Gap of a frustration-free condensate with 4 modes

N bosons with annihilators a, b, c, d have the Hamiltonian H/N, where H = 2B₁†B₁ + 2B₂†B₂ + B₃†B₃ + B₄†B₄ + B₅†B₅ and
B₁ = a² − ad
B₂ = 4a² − c²
B₃ = ab − d²
B₄ = 4ad − c²
B₅ = 2b² − bc
Bound the least nonzero level Δ as N → ∞.

All bounds are rounded outwards (lower ones down, upper ones up). The percentage width comes from the printed bounds.

H is a sum of positive terms hᵢⱼ, one for each pair of particles. On monomials in the creation operators it acts by differentiation, and is an integer matrix. Two particles: H = [[68,−2,−16], [−4,18,−8], [−16,−4,6]] on a²,ad,c²; H = [[1,−2], [−1,2]] on ab,d²; H = [[8,−2], [−4,1]] on b²,bc; and H = 0 on any other pair. So a pair term has norm at most 71.923.

Upper bounds. A condensate φ on which every B vanishes has zero energy. Move one boson to an eigenvector of the weighted sum of ∇B∇Bᵀ/|φ|². That state is an eigenstate of H/N up to an error of order 1/√N, so each nonzero eigenvalue x is at least Δ. For example, by amplitudes a:b:c:d,
1:1:2:1 has [[147,1,−80,12], [1,5,−2,−2], [−80,−2,49,−16], [12,−2,−16,22]]/7, x(49x³ − 1561x² + 5796x − 3698) = 0, so Δ ≤ 0.8105.

Lower bounds. H² sums products of pair terms that coincide (≥ 0), share one particle (T) or are disjoint (R ≥ 0). If T + tR ≥ κH for n particles and some fixed t, averaging over the n-subsets of N particles gives T + tR(n − 3)/(N − 3) ≥ κH(N − 2)/(n − 2). For large N the left side is at most H², so Δ ≥ κ/(n − 2). For n = 3, κ is the least generalized eigenvalue away from the zero mode. On the classes of connected states on which H acts:
the 11 states connected to a³: κ = −41.16
a²c,acd,c³: H = [[68,−2,−48], [−4,18,−24], [−16,−4,18]], T = [[512,128,−576], [256,64,−288], [−192,−48,216]], κ(κ − 12) = 0, κ = 0
ab²,abc,bd²,cd²: H = [[10,−2,−2,0], [−4,2,0,−2], [−2,0,2,0], [0,−1,0,2]], T = [[34,−6,−18,4], [−12,2,8,−2], [−18,4,2,0], [4,−1,0,0]], κ³ − κ² − 17κ + 1 = 0, κ = −3.686
b²d,bcd: H = [[8,−2], [−4,1]], T = [[0,0], [0,0]], κ = 0
That proves nothing.

Lower bounds on Δ as n grows. Knabe's version uses only the n-particle gap ε and the pair term's norm, and the other columns are κ/(n − 2):
n | largest matrix | gap ε of H ≥ | Knabe (ε − 71.923)/(n − 2) | t = 0 | t = 1 | t = 100 | seconds
3 | 11 | 0.1297 | none | fails (≈ −41) | fails (≈ −41) | fails (≈ −41) | 0.02
4 | 35 | 0.03051 | none | fails (≈ −28) | fails (≈ −23) | fails (≈ −18) | 0.01
5 | 56 | 0.1732 | none | fails (≈ −16) | fails (≈ −14) | fails (≈ −8.2) | 0.02
7 | 120 | 0.5974 | none | fails (≈ −8.9) | fails (≈ −6.7) | 0.598 | 0.06
10 | 286 | 1.541 | none | fails (≈ −4.9) | fails (≈ −2.3) | 0.730 | 0.3

So 0.730 ≤ Δ ≤ 0.8105, a width of 9.9% of the upper bound. A worst state (uncertified) at n = 10, t = 100 has mean composition 13:20:54:13%, against 14.3:14.3:57.1:14.3% for the best condensate above.